Anticommutation bounds for the Kitaev model in a field on a 9-site fragment of the honeycomb lattice

With Pauli matrices X, Y, Z on 9 sites, H is the sum of
−XᵢXⱼ on i–j = 4–5, 8–9
−3YᵢYⱼ on i–j = 2–5, 3–6, 4–7
−2ZᵢZⱼ on i–j = 1–4, 2–3, 5–8, 6–9
−Zᵢ on every site
Bound its lowest eigenvalue E₀.

Bounds, including those on the stars' eigenvalues, are rounded outwards (lower ones down, upper ones up). Percentages come from the printed bounds.

The 18 terms alone give E₀ ≥ −11×1 − 3×3 − 4×2 = −28. If strings P anticommute in pairs, (Σ cP)² = Σ c². Split H into such groups, and add up their minima:
  −X₄X₅ − 3Y₂Y₅ − 2Z₅Z₈ ≥ −√14
  −X₈X₉ − 2Z₆Z₉ ≥ −√5
  −3Y₃Y₆ − 2Z₂Z₃ ≥ −√13
  −3Y₄Y₇ − 2Z₁Z₄ ≥ −√13
  the 9 terms left, one by one, ≥ −9
So E₀ ≥ −√14 − √5 − 2×√13 − 9×1 ≥ −22.189.

Halving some terms between two groups does better:
  −0.5X₄X₅ − 1.5Y₂Y₅ − 2Z₅Z₈ ≥ −√6.5
  −0.5X₄X₅ − 1.5Y₄Y₇ − 2Z₁Z₄ ≥ −√6.5
  −0.5X₈X₉ − Z₈ ≥ −√1.25
  −0.5X₈X₉ − Z₉ ≥ −√1.25
  −1.5Y₂Y₅ − Z₅ ≥ −√3.25
  −1.5Y₃Y₆ − 2Z₂Z₃ ≥ −2.5
  −1.5Y₃Y₆ − 2Z₆Z₉ ≥ −2.5
  −1.5Y₄Y₇ − Z₄ ≥ −√3.25
  the 5 terms left, one by one, ≥ −5
So E₀ ≥ −2×√6.5 − 2×√1.25 − 2×√3.25 − 2×2.5 − 5×1 ≥ −20.941.

Or split H into stars, each with the field on a site and half of each of its bonds. Their lowest eigenvalues are at least −2 for {1}, −2.501 for {2,3,6}, −2.55 for {4,5}, −1.803 for {7} and −2.062 for {8,9}, so E₀ ≥ −20.53.

From above, take a stabilizer state with Z₁ = Z₂ = Z₃ = Z₄ = Z₅ = Z₆ = Z₇ = Z₈ = Z₉ = +1. Then Z₁Z₄ = Z₁·Z₄ = +1, Z₂Z₃ = Z₂·Z₃ = +1, Z₅Z₈ = Z₅·Z₈ = +1 and Z₆Z₉ = Z₆·Z₉ = +1. The other 5 terms average 0, as each anticommutes with one of these (X₄X₅ with Z₄, X₈X₉ with Z₈, Y₂Y₅ with Z₂, Y₃Y₆ with Z₃, Y₄Y₇ with Z₄). So E₀ ≤ −4×2 − 9×1 = −17.

Diagonalization certifies −19.60668 ≤ E₀ ≤ −19.60667. Relative to that upper bound, the groups are 6.8% off, the stars 4.7% and the stabilizer state 13%. A moment bound minimizes ⟨H⟩ requiring only ⟨O†O⟩ ≥ 0, for O in the span of 1 and:
  the 27 single Paulis (61 moments after symmetry): E₀ ≥ −21.808, 11% off
  the 18 terms, knowing only which anticommute (Lovász): E₀ ≥ −19.967, 1.8% off
  the terms, with their true products (138 moments): E₀ ≥ −19.731, 0.63% off
  + all strings on a site or bond (380 moments, 0.2 s): E₀ ≥ −19.6123, 0.029% off
  + products of touching terms (467 moments, 0.2 s): E₀ ≥ −19.60670, <0.001% off
  + products of any two terms (1689 moments, 3 s): E₀ ≥ −19.60668, <0.001% off

Uncertified means of each type of term:
term | Lovász | last relaxation | a ground state
XX | 0.291 | 0.157 | 0.157
YY | 0.541 | 0.510 | 0.510
ZZ | 0.839 | 0.828 | 0.828
Z | 0.867 | 0.898 | 0.898